Ground state of a quantum graph with three independent loops and three Dirichlet ends

The wires are AB, AC, BD, BF, CD, CE, DF, EF, AO, DO, EO of length 1. On each, the Hamiltonian is −d²/dx². At an end marked O, ψ = 0. At the vertices A to F, ψ is continuous and its outgoing slopes add up to zero. Bound the lowest level λ₁.

Bounds are rounded outwards (lower ones down, upper ones up), and the tabulated energies are rounded up. Gaps come from the printed bounds.

The total length is 11, and every point has two routes to O that share no wire, so rearrangement onto an interval gives λ₁ ≥ π²/121 ≥ 0.0815.

The torsion function w solves −w″ = 1. Its vertex values, named after the vertices, obey Σ(own − neighbour's)/ℓ = Σℓ/2, summed over a vertex's wires, of lengths ℓ:

6A − 2B − 2C = 3
−2A + 6B − 2D − 2F = 3
−2A + 6C − 2D − 2E = 3
−B − C + 4D − F = 2
−2C + 6E − 2F = 3
−2B − 2D − 2E + 6F = 3

So (A, B, C, D, E, F) = (128, 167, 154, 143, 128, 167)/42.

wire | ℓ | w, with x from the first end | maximum | ∫w | ∫w²
AB | 1 | 64/21 + 10x/7 − x²/2 | 167/42 at B | 151/42 | 13.00
AC | 1 | 64/21 + 47x/42 − x²/2 | 11/3 at C | 3.440 | 11.87
BD | 1 | 167/42 − x/14 − x²/2 | 167/42 at B | 3.774 | 14.27
BF | 1 | 167/42 + x/2 − x²/2 | 4.101 at x = 1/2 | 4.060 | 16.48
CD | 1 | 11/3 + 5x/21 − x²/2 | 3.695 at x = 5/21 | 76/21 | 13.10
CE | 1 | 11/3 − 5x/42 − x²/2 | 11/3 at C | 3.440 | 11.87
DF | 1 | 143/42 + 15x/14 − x²/2 | 167/42 at F | 3.774 | 14.27
EF | 1 | 64/21 + 10x/7 − x²/2 | 167/42 at F | 151/42 | 13.00
AO | 1 | 64/21 − 107x/42 − x²/2 | 64/21 at A | 45/28 | 3.36
DO | 1 | 143/42 − 61x/21 − x²/2 | 143/42 at D | 25/14 | 4.16
EO | 1 | 64/21 − 107x/42 − x²/2 | 64/21 at E | 45/28 | 3.36

For a positive function, the least value of −w″/w is a lower bound (Barta), so λ₁ ≥ 1/max w ≥ 0.2438. As a trial state, w gives λ₁ ≤ ∫w/∫w² ≈ 34.298/118.74, at most 0.2889.

A bound on λ₂ comes from the trace of the Green function. Between vertices it is the inverse R of the conductance matrix, and 231R has the lower triangle

A: 130
B: 82 169
C: 77 77 154
D: 55 88 77 121
E: 46 61 77 55 130
F: 61 106 77 88 82 169

Setting ψ = 0 at all vertices lowers no level, and reduces Σ1/λₙ by T = Σℓ(Rᵤᵤ + Rᵤᵥ + Rᵥᵥ)/3 = (381 + 361 + 378 + 444 + 352 + 361 + 378 + 381 + 130 + 121 + 130)/693 = 1139/231. It leaves the lowest levels π² and π². So 1/λ₁ ≤ T + 1/π², or λ₁ ≥ 0.1987, and 1/λ₂ ≤ T + 2/π² − 1/0.2889, or λ₂ ≥ 0.598.

The energy of w is 34.298/118.74 ≈ 0.28885, and its variance is 11/118.74 − 0.28885² ≈ 0.00921. Temple's bound is 0.28885 − 0.00921/(0.598 − 0.28885), so λ₁ ≥ 0.2590, above Barta's 0.2438. Each further step solves −v″ = w and replaces w by v. The table gives its energy and variance, and Temple's bound both with λ₂ ≥ 0.598 and with λ₂ ≥ 1.78, which an exact count of levels proves.

step | upper | variance | lower, with 0.598 | with 1.78 | smaller gap/upper | time so far
1 | 0.28886 | 0.00921 | 0.2590 | 0.2826 | 2.2% | <1 ms
2 | 0.2877482 | 2.13×10⁻⁵ | 0.287679 | 0.287733 | 0.0053% | 2 ms
3 | 0.28773873 | 3.36×10⁻⁷ | 0.28773764 | 0.28773850 | 8.0×10⁻⁵% | 4 ms